The hyperfine ground state of a donor with 17 nuclei

A spin 1/2, S₁, has H = Σ A S₁·I (model values, MHz) with 1 × ⁷⁵As (I = 3/2, A = 24), 4 × ²⁹Si (I = 1/2, A = 4) and 12 × ²⁹Si (I = 1/2, A = 2). Bound the lowest energy E₀.

Bounds are rounded outwards (lower ones down, upper ones up), term by term in the sums for δ. Errors come from the printed bounds.

E₀ is at least the sum of the minima of H's parts, and for spins a ≤ b a dot product lies between −a(b+1) and ab. Nucleus by nucleus, E₀ ≥ −24×(1/2)×(3/2 + 1) − 4×4×(1/2)×(1/2 + 1) − 12×2×(1/2)×(1/2 + 1) = −60.

Call the groups' total spins S₂ to S₄. A star of bonds has no sign problem, so by Perron–Frobenius the ground state has each at its largest size, K = 3/2 for S₂, 4×1/2 = 2 for S₃ and 12×1/2 = 6 for S₄. Lieb–Mattis gives its total spin, S = |3/2 + 2 + 6 − 1/2| = 9. The collinear state gives E₀ ≤ −(1/2)×(24×3/2 + 4×2 + 2×6) = −28, and group by group E₀ ≥ −24×(1/2)×(3/2 + 1) − 4×(1/2)×(2 + 1) − 2×(1/2)×(6 + 1) = −43.

Slice the couplings into nested layers, each with one coupling to a sum of spins S(…):
  20 S₁·S₂ ≥ −20×(1/2)×(3/2 + 1) = −25
  2 S₁·S(2,3) ≥ −2×(1/2)×(7/2 + 1) = −4.5
  2 S₁·S(2,3,4) ≥ −2×(1/2)×(19/2 + 1) = −10.5
So E₀ ≥ −40.

For spin 1/2 and A > 0 the ground state has every group up and the central spin down, mixed with single flip-flops. Its energy is −ΣAK/2 − δ, where the secular equation reads δ = Σ A²K/(2ΣAK + 2δ − A). Here 2ΣAK = 112 and A²K = 24²×3/2 = 864, 4²×2 = 32, 2²×6 = 24. The right side falls with δ, so upper and lower bounds alternate, starting from half the largest A:
  δ ≤ 12 gives δ ≥ 864/112 + 32/132 + 24/134 ≥ 7.714 + 0.242 + 0.179 = 8.135
  δ ≥ 8.135 gives δ ≤ 864/104.27 + 32/124.27 + 24/126.27 ≤ 8.287 + 0.258 + 0.191 = 8.736
  δ ≤ 8.736 gives δ ≥ 864/105.472 + 32/125.472 + 24/127.472 ≥ 8.1917 + 0.255 + 0.1882 = 8.6349
  δ ≥ 8.6349 gives δ ≤ 864/105.2698 + 32/125.2698 + 24/127.2698 ≤ 8.2075 + 0.2555 + 0.1886 = 8.6516
So E₀ ≥ −(112/4 + 8.6516) = −36.6516, and E₀ ≤ −36.6349.

From above, couple spins of sizes a and b to c (a ⊗ b → c), step by step. In a coupled state Sᵢ acts as gᵢS(X) (projection theorem), with g = 1 at first. Joining X to Y adds the energy G times the product S(X)·S(Y), where G = Σ A gᵢgⱼ over the bonds between them:
  Align S(3,4) to 8: g = 1/4 for spin 2 and 3/4 for spin 6.
  S₁ with S₂, 1/2 ⊗ 3/2 → 1: product (2 − 0.75 − 3.75)/2 = −1.25, G = 24, energy −30; g scales by (0.75 − 1.25)/2 = −1/4 and 5/4.
  S(1,2) with S(3,4), 1 ⊗ 8 → 9: product (90 − 2 − 72)/2 = 8, G = 4×(−1/4)×(1/4) + 2×(−1/4)×(3/4) = −0.625, energy −5.
So E₀ ≤ −30 − 5 = −35, with S = 9.

Diagonalizing 4 states certifies −36.6492 ≤ E₀ ≤ −36.6491 MHz. Measured from the upper end, and relative to the 8.6491 that it gains below the collinear state, the errors are 270% for nuclei, 73% for groups, 39% for layers, 0.029% for δ's lower bound on E₀ and 19% for the coupled state. At total Sᶻ = 9, ⟨Sᶻ⟩ ≈ −0.360 for S₁, 1.366 for S₂, 1.996 for S₃ and 5.997 for S₄, which add up to it apart from rounding.